A spin glass with local fields on the honeycomb lattice, repeating every 18 sites

The infinite honeycomb lattice consists of the integer points (x, y) with x − y not divisible by 3, with metric R² = x² + xy + y². Spins σ = ±1 have H = −Σ J σσ′ − Σ η σ, with bonds on the pairs at R² = 1. The couplings have periods (3,3) and (−3,6). A cell's sites are a (1,0), b (0,1), c (2,1), d (0,2), e (1,2), f (3,2), g (−1,3), h (1,3), i (2,3), j (−1,4), k (0,4), l (2,4), m (−2,5), n (0,5), o (1,5), p (−1,6), q (1,6), r (0,7). Two letters name a bond, which may cross into the next cell. Unless listed, J = 1 and η = 0.

Sample 1: J = −1 on il, oq, qr; η = −1 on k; η = −2 on c, g, n; η = 2 on r.
Sample 2: J = −1 on ab, il; η = −1 on g; η = 1 on a, b, n, p; η = −2 on r; η = 2 on l, m.
Sample 3: J = −1 on ab, bd, cr, eh, fr, hi, jk, lo; η = −1 on p, r; η = 1 on a, b, i; η = −2 on c, f, k, m; η = 2 on d, h, l.
Sample 4: J = −1 on jm, qr; η = −1 on l, p, r; η = 1 on g; η = −2 on j; η = 2 on a, c, i, q.

Bound each sample's ground-state energy per cell, E₀, over all configurations of the infinite lattice.

Per cell, E = −S + 2W, where S is the sum of the strengths |J| and |η|, and W is that sum over the broken (positive) terms. A loop with a negative product of J, or a path [a…b] with a negative product of J and its two end fields, must break one of these terms. If such loops and paths are weighted so that those through each term add to at most its strength, their total weight is at most W. Those tried here repeat no letter, paths have at most 6 terms, and loops must close in the infinite lattice.

Sample 1 has S = 36. Its shortest candidate has 3 terms ([cr]), and the best weights give W ≥ 1. Breaking cr in every cell would pay for it, but gives [gqon] no break. Allowing up to 5, 6 terms (5, 17 candidates) gives 2, 4.
The certificate puts weight 1 on [cr]; 1/2 on [gqon], ablifm, bdgqol, hilonk, [khifr], [kjmfr]. So E₀ ≥ −36 + 2·4 = −28.
Setting σ = +1 only on f, i, r breaks cr, fm, hi, oq, so W = 4 and E₀ = −28. The shortest loops and paths proved 25% of W. A ground state can break terms with spare strength only at zero density, and here these are ab, am, ap, bd, ce, cp, de, dg, eh, gj, jk, jm, kn, np, qr, c, g, n.

Sample 2 has S = 38. Its shortest candidate has 3 terms ([ab]), and the best weights give W ≥ 1. Breaking ab in every cell would pay for it, but gives [bdg] no break. Allowing up to 4, 5 terms (8, 22 candidates) gives 4, 5.
The certificate puts weight 1 on [ab], [gjm], [pcr], [lifm], [loqr]. So E₀ ≥ −38 + 2·5 = −28.
Setting σ = +1 on the whole cell breaks ab, il, g, r (a single letter is a field), so W = 5 and E₀ = −28. The shortest loops and paths proved 20% of W. Strength is spare on am, ap, bd, bl, ce, de, dg, eh, fr, gq, hi, hk, jk, kn, no, np, n.

Sample 3 has S = 46. Its shortest candidates have 3 terms ([ab], [am], [ap], [bd], [cr], [fi], [fr], [hi], [hk]), and the best weights give W ≥ 5. Breaking bd, hk, a, i, r in every cell would pay for these, but gives [ced] no break. Allowing up to 4, 5, 6 terms (21, 40, 86 candidates) gives 8, 8, 9.
The certificate puts weight 1 on [am], [bd], [fr], [fi], [hk], [ced], [hil], [kjm], cpnoqr. So E₀ ≥ −46 + 2·9 = −28.
Setting σ = +1 only on b, d, g, h, j, l, q, r breaks bd, de, hk, il, jm, oq, a, i, r, so W = 9 and E₀ = −28. The shortest loops and paths proved 56% of W. Strength is spare on ab, ap, bl, dg, eh, fm, gj, gq, kn, lo, c, l, p.

Sample 4 has S = 41. Its shortest candidates have 3 terms ([ap], [cp], [cr], [gj], [il]), and the best weights give W ≥ 4. Breaking cr, gj, il, p in every cell would pay for these, but gives [abl] no break. Allowing up to 4, 5 terms (10, 23 candidates) gives 5, 6.
The certificate puts weight 1 on [cp], [cr], [gj], [abl], [ifrq], [ihkj]. So E₀ ≥ −41 + 2·6 = −29.
Setting σ = −1 only on j, r breaks cr, fr, gj, jk, l, p, so W = 6 and E₀ = −29. The shortest loops and paths proved 67% of W. Strength is spare on am, ap, bd, ce, de, dg, eh, fm, gq, il, jm, kn, lo, no, np, oq, a, q.

All this took 0.1 s.